Sharing the kinetic energy among the terms of the potential −1/r^(3/2) + 10r² + r⁴ in two dimensions

In the continuum in two dimensions, H = −∇² + V(r) (ħ = 1, mass ½), with V(r) = −1/r^(3/2) + 10r² + r⁴. Bound the lowest level E for |m| = 1, |m| = 2 and |m| = 4 by splitting H into three one-term problems. Errors, in brackets, are relative to the kinetic energy.

Bounds are rounded outwards (lower ones down, upper ones up), and the scaled levels ε are rounded down. Errors come from the printed numbers.

Give each term a share x of T = −∇². The lowest level of a sum is at least the sum of the lowest levels, which by scaling are ε/x³ for −1/r^(3/2), √10 √x ε for 10r² and x^(2/3) ε for r⁴. Each ε is the level for coefficients of unit size. It depends on λ, where the centrifugal term is (λ² − ¼)/r². For r², ε = 2 + 2λ. Validated node counts bound ε from below in the other cases. The best shares make ⟨T⟩ equal in the pieces' own ground states. Next, λ²/r² can have its own shares y, so that a piece's kinetic part is proportional to x(−d²/dr² − 1/(4r²)) + yλ²/r², and its own λ is λ√(y/x). The best y make the pieces agree on ⟨1/r²⟩ too. Moments are uncertified, as is a piece's slack, which is its energy in the true state minus its lowest level. Errors are measured from the middle of the true level's interval.

For |m| = 1, λ = 1, and the true level has 10.7481 < E < 10.7482, ⟨T⟩ ≈ 7.91 and ⟨1/r²⟩ ≈ 4.31. With ε = −0.0178006, 4 and 5.39422, equal shares give −0.481 + 7.303 + 2.593, or E ≥ 9.41 (17%), and ⟨T⟩ ≈ 4.33, 11.0 and 5.19. Shares 0.286, 0.6235 and 0.0905 give −0.761 + 9.988 + 1.087, or E ≥ 10.31 (5.5%), with ⟨T⟩ ≈ 7.98, 8.01 and 8.01, and ⟨1/r²⟩ ≈ 5.97, 4.00 and 3.69. With both kinds of share:
term | x | y | own λ | ε | level | ⟨1/r²⟩ | share of slack
−1/r^(3/2) | 0.073 | 0.408 | 2.3641 | −0.000264291 | −0.6794 | 4.36 | 75%
10r² | 0.787 | 0.5239 | 0.81590 | 3.63179 | 10.1884 | 4.37 | 5%
r⁴ | 0.14 | 0.0681 | 0.69744 | 4.41393 | 1.1901 | 4.37 | 20%
This sums to E ≥ 10.699 (0.62%), so y removes 89% of the error. The radial function r exp(−½(r/b)²) has ⟨H⟩ ≈ 2/b² − 0.906402/b^(3/2) + 20b² + 6b⁴. At b = 0.506 that is 7.8114 − 2.5182 + 5.1207 + 0.3933, so E ≤ 10.808 (0.76%). The radial function r exp(−½(r/b)^1.8) has ⟨H⟩ ≈ 1.61313/b² − 0.796084/b^(3/2) + 24.908b² + 9.65793b⁴. At b = 0.453 that is 7.8609 − 2.6110 + 5.1113 + 0.4067, so E ≤ 10.768 (0.25%).

For |m| = 2, λ = 2, and the true level has 18.56901 < E < 18.56902, ⟨T⟩ ≈ 11.1 and ⟨1/r²⟩ ≈ 1.86. With ε = −0.000628446, 6 and 8.92808, equal shares give −0.02 + 10.95 + 4.29, or E ≥ 15.2 (30%), and ⟨T⟩ ≈ 0.153, 16.4 and 8.58. Shares 0.114, 0.732 and 0.154 give −0.424 + 16.233 + 2.565, or E ≥ 18.37 (1.8%), with ⟨T⟩ ≈ 11.2, 11.1 and 11.1, and ⟨1/r²⟩ ≈ 2.38, 1.85 and 1.74. With both kinds of share:
term | x | y | own λ | ε | level | ⟨1/r²⟩
−1/r^(3/2) | 0.019 | 0.144 | 5.5060 | −0.00000261128 | −0.38071 | 1.86
10r² | 0.771 | 0.719 | 1.9314 | 5.86275 | 16.27903 | 1.86
r⁴ | 0.21 | 0.137 | 1.6154 | 7.5195 | 2.65666 | 1.87
This sums to E ≥ 18.554 (0.14%), so y removes 92% of the error. The radial function r² exp(−½(r/b)²) has ⟨H⟩ ≈ 3/b² − 0.5665015/b^(3/2) + 30b² + 12b⁴. At b = 0.521 that is 11.05213 − 1.50641 + 8.14323 + 0.88416, so E ≤ 18.5732 (0.038%).

For |m| = 4, λ = 4, and the true level has 33.27837 < E < 33.27838, ⟨T⟩ ≈ 18.5 and ⟨1/r²⟩ ≈ 0.921. With ε = −0.0000155487, 10 and 17.0776, equal shares give −0.0004 + 18.26 + 8.21, or E ≥ 26.4 (37%), and ⟨T⟩ ≈ 0.00378, 27.4 and 16.4. Shares 0.0398, 0.7282 and 0.232 give −0.2466 + 26.9852 + 6.4479, or E ≥ 33.186 (0.50%), with ⟨T⟩ ≈ 18.6, 18.5 and 18.5, and ⟨1/r²⟩ ≈ 1.07, 0.926 and 0.891. With both kinds of share:
term | x | y | own λ | ε | level | ⟨1/r²⟩
−1/r^(3/2) | 0.0054 | 0.0454 | 11.598 | −0.0000000362036 | −0.22992 | 0.922
10r² | 0.6946 | 0.7366 | 4.1192 | 10.2383 | 26.98331 | 0.921
r⁴ | 0.3 | 0.218 | 3.4098 | 14.5424 | 6.51704 | 0.922
This sums to E ≥ 33.2704 (0.043%), so y removes 91% of the error. The radial function r⁴ exp(−½(r/b)^2.1) has ⟨H⟩ ≈ 5.6836/b² − 0.37759/b^(3/2) + 44.00512b² + 23.05376b⁴. At b = 0.554 that is 18.51842 − 0.91571 + 13.50588 + 2.17160, so E ≤ 33.2802 (0.0099%).